Heat-bath dynamics of the Blume–Capel chain

Each site of an infinite chain has a spin +, 0 or −. A configuration's weight has a factor 2 for each bond ++ or −−, 1/2 for each bond +− or −+ and 2 for each spin 0. At rate 1 each site is redrawn given all the others. Bound the generator's gap Δ in equilibrium.

All bounds are rounded outwards (lower ones down, upper ones up). The percentage width comes from the printed bounds, as does the percentage after “at least”, which is rounded down.

Minus the generator is H = Σhᵢ, with projectors hᵢ = 1 − (conditional average over site i). In each context, with a dot for that site, the odds of +:0:− are
16:8:1 in +·+
4:4:1 in +·0 0·+
1:2:1 in +·− 0·0 −·+
1:4:4 in 0·− −·0
1:8:16 in −·−

Path coupling gives Δ ≥ κ if a one-site difference between two copies always heals faster, by κ, than it spreads. The difference heals at rate 1, and spreads at the total variation by which it shifts a neighbour's law. When the site beyond is +, 0, −, that is:
difference | either side | worst total
+/0 | 44/225, 7/36, 7/36 | 88/225
+/− | 39/100, 1/3, 39/100 | 39/50
0/− | 7/36, 7/36, 44/225 | 88/225
So κ = 1 − 39/50 = 11/50.

H² is H plus anticommutators, and only nearby ones can be negative. They obey {hᵢ,hⱼ} ≥ −c(hᵢ + hⱼ), with c the largest canonical correlation below 1 between the two sites, given the rest. The leading cases, one for each nonzero value:
context | joint weights | c²
+··+ | [[16,8,1], [8,8,2], [1,2,1]] | 810000x² − 69001x + 144 = 0, x = 0.0830
+··0 | [[16,16,4], [8,16,8], [1,4,4]] | 16200x² − 1651x + 4 = 0, x = 0.0994
+··− | [[16,32,16], [8,32,32], [1,8,16]] | 810000x² − 78721x + 144 = 0, x = 0.0953
0··0 | [[4,4,1], [4,8,4], [1,4,4]] | (324x − 1)(9x − 1) = 0, x = 1/9
So c ≤ 1/3: H² ≥ (1 − 2c)H gives Δ ≥ 1/3.

The transfer matrix on +, 0, − is [[4,4,1], [2,4,2], [1,4,4]]/2. From (2x − 3)(2x² − 9x + 2) = 0 its top eigenvalue is (9 + √65)/4, with left vector (1, 1.766, 1) and right (1, 0.8828, 1). Unrounded, these give P(++) = 0.1318, P(+0) = 0.1163, P(+−) = 0.0329, P(0+) = 0.1163, P(00) = 0.2054, P(0−) = 0.1163, P(−+) = 0.0329, P(−0) = 0.1163, P(−−) = 0.1318.

Upper bounds. A test function Σₓe^(ikx)uₓ gives Δ ≤ f/S, its Dirichlet form over its variance, per site. Below, [w] is 1 where the string w occurs and 0 elsewhere. For u = spin at k = 0, f sums probability × rate × |change|² over one direction of each move that contributes: +(0→+)+ 0.03089 × 16/25 × 1; +(0→+)0 0.05454 × 4/9 × 1; +(0→+)− 0.03089 × 1/4 × 1; +(−→+)+ 0.003861 × 16/25 × 4; +(−→+)0 0.01363 × 4/9 × 4; +(−→+)− 0.01544 × 1/4 × 4; +(−→0)+ 0.003861 × 8/25 × 1; +(−→0)0 0.01363 × 4/9 × 1; +(−→0)− 0.01544 × 1/2 × 1; 0(0→+)+ 0.05454 × 4/9 × 1; 0(0→+)0 0.09629 × 1/4 × 1; 0(0→+)− 0.05454 × 1/9 × 1; 0(−→+)+ 0.01363 × 4/9 × 4; 0(−→+)0 0.04814 × 1/4 × 4; 0(−→+)− 0.05454 × 1/9 × 4; 0(−→0)+ 0.01363 × 4/9 × 1; 0(−→0)0 0.04814 × 1/2 × 1; 0(−→0)− 0.05454 × 4/9 × 1; −(0→+)+ 0.03089 × 1/4 × 1; −(0→+)0 0.05454 × 1/9 × 1; −(0→+)− 0.03089 × 1/25 × 1; −(−→+)+ 0.01544 × 1/4 × 4; −(−→+)0 0.05454 × 1/9 × 4; −(−→+)− 0.06178 × 1/25 × 4; −(−→0)+ 0.01544 × 1/2 × 1; −(−→0)0 0.05454 × 4/9 × 1; −(−→0)− 0.06178 × 8/25 × 1. S is the Fourier sum of the covariances at all distances, and both come from unrounded values. The best few distinct bounds from each length of string, with k the best multiple of π/2 or π/3 for each u:
u | mean | covariance at distance 0, 1, … | k | S | f | Δ ≤
spin | 0 | 0.562, 0.198, 0.0695 | 0 | 1.172 | 0.4380 | 0.374
[+] | 0.281 | 0.202, 0.0528, 0.0176 | 0 | 0.3616 | 0.1701 | 0.471
[0] | 0.438 | 0.246, 0.0135, 0.000744 | 0 | 0.2748 | 0.2422 | 0.882
[+] − [0] | −0.157 | 0.694, 0.0798, 0.0190 | 0 | 0.911 | 0.655 | 0.719
[++] | 0.132 | 0.114, 0.0444, 0.0116 | 0 | 0.2383 | 0.1727 | 0.725
[00] | 0.205 | 0.163, 0.0541, 0.00297 | 0 | 0.278 | 0.314 | 1.13
[+++] | 0.0618 | 0.0580, 0.0251, 0.00976 | 0 | 0.13550 | 0.13386 | 0.988
[000] | 0.0963 | 0.0870, 0.0359, 0.0119 | 0 | 0.184 | 0.262 | 1.43
Optimizing u on 2, 3, 4, 5 sites (6, 18, 54, 162 parameters, 0.1 s) gives Δ ≤ 0.3738, 0.3736, 0.3736, 0.3736 at k = 0.

Lower bounds. Let εₘ be the least nonzero level of m consecutive terms with the worst fixed boundary. Terms more than 1 apart commute, so their products are ≥ 0, and ‖h‖ ≤ 1. Squaring the block and adding its translates, as Knabe did, then gives Δ ≥ (mεₘ − 1)/(m − 1). Gosset and Mozgunov's weights j(m + 1 − j) on the terms give (25/21)(ε₄ − 1/5) at m = 4. A semidefinite program also finds a γ for which H² − γH splits into positive m-term pieces and positive distant products, so Δ ≥ γ.
m | largest matrix | εₘ ≥ | that boundary | Knabe | Gosset–Mozgunov | unknowns in the program | γ | seconds
2 | 9 | 2/3 | 0…0 | 1/3 | 1/3 | 27 | 0.361 | 0.05
3 | 27 | 0.5421 | 0…0 | 0.313 | 0.336 | 324 | 0.3705 | 0.2
4 | 81 | 0.4833 | 0…0 | 0.311 | 0.337 | – | not run | 0.03
5 | 243 | 0.4509 | 0…0 | 0.313 | 0.336 | – | not run | 0.2

So 0.3705 ≤ Δ ≤ 0.3736, a width of 0.83% of the upper bound. The level ε₅ exceeds Δ by at least 20%.